9 particles with the Coulomb repulsion 1/r in a periodic 3D cell

9 identical classical particles lie in a periodic cell of volume 9, which is a cube. They and their images interact by v(r) = 1/r, in a uniform neutralizing background. Enclose e₀, the least value of the energy per particle e.

Bounds, including those on the frustration, are rounded outwards (lower ones down, upper ones up). Gaps come from the printed bounds.

The edges are 2.08, 2.08, 2.08, and the wave exp(2πik·x) with indices (n₁ n₂ n₃) has k² = q/4.327, where q = n₁² + n₂² + n₃². Take Ewald's split v = s + w with s = erfc(√π r)/r, and let a hat denote the Fourier transform. Then e = b + ½ Σ s(r) + ½ Σ m ŵ(k). The first sum is over a particle's partners and images, averaged over particles, and the second over k ≠ 0, with m = |Σ exp(2πik·x)|²/81. The constant is b = [−ŝ(0) − w(0)]/2 = −1.5. Both sums are nonnegative, and a particle's own images give 2.67×10⁻⁷, so e₀ ≥ −1.5000.

A Bravais lattice fits if its reciprocal basis has integer indices with determinant ±9. The best found are:
basis | q | first three r (partners) | ½ Σ s | ½ Σ m ŵ | e, at most
(1 0 2) (2 −1 0) (0 2 −1) | 5, 5, 5 | 1.059 (6), 1.201 (2), 1.266 (6) | 0.0283 | 0.0309 | −1.4408
(1 1 1) (1 −2 1) (1 1 −2) | 3, 6, 6 | 0.981 (6), 1.201 (2), 1.55 (12) | 0.0454 | 0.0622 | −1.3924
(1 −1 −1) (1 0 2) (1 2 −1) | 3, 5, 6 | 0.865 (2), 0.981 (2), 1.178 (2) | 0.0543 | 0.0661 | −1.3796
(1 0 1) (1 −1 −2) (2 2 −1) | 2, 6, 9 | 0.767 (2), 0.953 (2), 0.981 (2) | 0.104 | 0.169 | −1.227
None of 304 numerical descents beats the first.

Following Delsarte and Yudin, move a function g(x) = Σ g_k cos(2πk·x)/9 from the first sum to the second. Both stay nonnegative if g lies below s summed over images and g_k ≥ −ŵ(k), and the bound rises by [g₀ − g(0)]/2. Linear programs find g, and Taylor bounds on boxes prove the inequality. Gaps are relative to the 0.0592 between b and the upper bound. Unused waves have g_k = 0, so their ½ Σ m ŵ is dropped, which is listed for the best trial on the same scale. The relaxed (dual) optimum can give an unused wave an impossible m ≤ −0.002, and the first with k² < 5.5 is named.
q up to | waves | lower bound | gap | dropped | violated | seconds
1 | 6 | −1.4861 | 77% | 52% | m(1 1 0) = −0.19 | 0.2
3 | 26 | −1.4746 | 57% | 52% | m(2 0 0) = −0.18 | 0.2
5 | 56 | −1.4552 | 24% | 15% | m(2 2 1) = −0.066 | 0.2
10 | 146 | −1.4440 | 5.4% | 0.24% | m(2 2 2) = −0.27 | 0.2
14 | 250 | −1.4427 | 3.2% | under 0.1% | – | 0.5
21 | 436 | −1.4427 | 3.2% | under 0.1% | – | 0.3
So −1.4427 ≤ e₀ ≤ −1.4408.

Some waves of the best certificate, with m averaged over those related by symmetry (uncertified; 0 means zero within the solvers' tolerance):
indices | number | q | k | ŵ | ŵ + g_k | m, relaxed | m, trial
(1 0 0) | 6 | 1 | 0.481 | 0.666 | 0.696 | 0 | 0
(1 1 0) | 12 | 2 | 0.680 | 0.161 | 0.160 | 0 | 0
(1 1 1) | 8 | 3 | 0.833 | 0.0520 | 0.0402 | 0 | 0
(2 0 0) | 6 | 4 | 0.961 | 0.0189 | 0.0055 | 0 | 0
(2 1 0) | 24 | 5 | 1.075 | 0.00730 | 0 | 0.24 | 0.25
(2 1 1) | 24 | 6 | 1.178 | 0.00294 | 0 | 0.25 | 0.25
(2 2 0) | 12 | 8 | 1.360 | 0.000517 | 0 | 0.11 | 0
(2 2 1) | 24 | 9 | 1.442 | 0.000222 | 0.0010 | 0 | 0
(3 0 0) | 6 | 9 | 1.442 | 0.000222 | 0.00071 | 0 | 0
Over all waves, and from unrounded values, the trial's ½ Σ (ŵ + g_k) m is under 1% of the gap, and its pairs' s − g is the rest.

The infinite bcc crystal has e = −1.44423. This cell provably frustrates it, by between 0.0015 and 0.0035 per particle.